Classical spins with Kitaev terms on the fcc lattice, with J₁, K₁ and J₃

The infinite fcc lattice consists of the integer points (x, y, z) with x + y + z even, with metric R² = x² + y² + z². Each site has a classical unit vector S in three dimensions, and each pair of class 1 has the energy J₁ S·S′ + K₁ S_γS′_γ and each pair of class 3 has the energy J₃ S·S′. For the separation (x, y, z) from S to S′, n is the shortest integer vector along it, and γ is the axis on which n vanishes.

class | R² | example | pairs per site
1 | 2 | (0,0,0) to (1,1,0) | 6
3 | 6 | (0,0,0) to (2,1,1) | 12

Bound the ground-state energy per site, E₀, for (J₁, K₁, J₃) = (2, −3, −2), (5, −6, −1), (2, −5, 1) and (−2, −1, 1).

Decimal bounds are rounded outwards (lower ones down, upper ones up). Gaps come from the printed bounds.

The Luttinger–Tisza method relaxes |S| = 1 on every site to ⟨|S|²⟩ = 1 on average. The energy is then a quadratic form in Fourier modes, so E₀ ≥ min λ(k), where λ is the lowest eigenvalue of Λ = ½ Σ M e^(ik·r), summed over the separations r, with M the matrix of a bond S·MS′. Here k·r = ux + vy + wz. The nonzero upper entries are
Λ(x,x) = 2J₁(cos u cos v + cos u cos w + cos v cos w) + 2K₁ cos v cos w + 4J₃(cos 2u cos v cos w + cos u cos 2v cos w + cos u cos v cos 2w)
Λ(y,y) = 2J₁(cos u cos v + cos u cos w + cos v cos w) + 2K₁ cos u cos w + 4J₃(cos 2u cos v cos w + cos u cos 2v cos w + cos u cos v cos 2w)
Λ(z,z) = 2J₁(cos u cos v + cos u cos w + cos v cos w) + 2K₁ cos u cos v + 4J₃(cos 2u cos v cos w + cos u cos 2v cos w + cos u cos v cos 2w)

Symmetric points of the zone, with some exact eigenvalues, are:
k₁ = (0°, 0°, 0°): 6J₁ + 2K₁ + 12J₃ (×3)
k₂ = (180°, 0°, 0°): −2J₁ − 2K₁ − 4J₃ (×2), 2K₁ − 2J₁ − 4J₃
k₃ = (180°, 90°, 0°): 4J₃ − 2J₁ − 2K₁, 4J₃ − 2J₁ (×2)
k₄ = (90°, 90°, 90°): 0 (×3)

For (2, −3, −2), the largest singular value of M is 2 in class 1 and 2 in class 3, so term by term E₀ ≥ −6·2 − 12·2 = −36.
In floating point, λ = −18, −2, −12, 0 at the symmetric points. The least found is −18, at k₁. A grid of N steps along each reciprocal period misses at most B(2π/N)²/8, where B sums bounds on Λ's second derivatives in those phases. With B = 123, the grids N = 8, 64, 8192 (refined only where needed, in interval arithmetic) each have the least λ = −18, and so prove E₀ ≥ −27.5, −18.15, −18.0001.
Parallel spins along (0,0,1) have energies per site, coupling by coupling, of (12, −6, −24) and E = −18. So −18.0001 ≤ E₀ ≤ −18. Relative to the size of the upper bound, the gaps were 100% (terms) and 0.00056% (Luttinger–Tisza, all from the grid and rounding).

For (5, −6, −1), the largest singular value of M is 5 in class 1 and 1 in class 3, so term by term E₀ ≥ −6·5 − 12·1 = −42.
Here λ = 6, −18, −14, 0 at the symmetric points. The least found is −37/2, at k = (180°, 41.4°, 0°). With B = 87, the grids N = 8, 64, 8192 have the least λ = −18.4853, −18.4958, −18.5000, and so prove E₀ ≥ −25.2, −18.61, −18.5001, in 2 s.
Coplanar spins, optimized in the 8-site cell with periods (2,0,0), (0,2,0), (1,1,4) (directions not listed), have energies (−10, −8.48528, 0) and E ≤ −18.4852. So −18.5001 ≤ E₀ ≤ −18.4852. The gaps were 127% (terms) and 0.081% (Luttinger–Tisza).

For (2, −5, 1), the largest singular value of M is 3 in class 1 and 1 in class 3, so term by term E₀ ≥ −6·3 − 12·1 = −30.
Here λ = 14, −18, 0, 0 at the symmetric points. The least found is −18, at k₂. With B = 75, the grids N = 8, 64, 8192 each have the least λ = −18, and so prove E₀ ≥ −23.8, −18.091, −18.0001, in 2 s.
Collinear spins with periods (1,0,1), (1,0,−1), (0,2,0), pointing along [0,1,0] at (0,0,0); [0,−1,0] at (1,1,0), have energies (−4, −10, −4) and E = −18. So −18.0001 ≤ E₀ ≤ −18. The gaps were 67% (terms) and 0.00056% (Luttinger–Tisza, all from the grid and rounding).

For (−2, −1, 1), the largest singular value of M is 3 in class 1 and 1 in class 3, so term by term E₀ ≥ −6·3 − 12·1 = −30.
Here λ = −2, −2, 8, 0 at the symmetric points. The least found is −10, at k = (90°, 0°, 0°). With B = 75, the grids N = 8, 64, 8192 each have the least λ = −10, and so prove E₀ ≥ −15.8, −10.091, −10.0001, in 0.5 s.
Collinear spins with periods (1,1,0), (1,−1,0), (0,0,4), pointing along [0,0,−1] at (0,0,0), (1,0,3); [0,0,1] at (1,0,1), (0,0,2), have energies (−4, −2, −4) and E = −10. So −10.0001 ≤ E₀ ≤ −10. The gaps were 200% (terms) and 0.0010% (Luttinger–Tisza, all from the grid and rounding).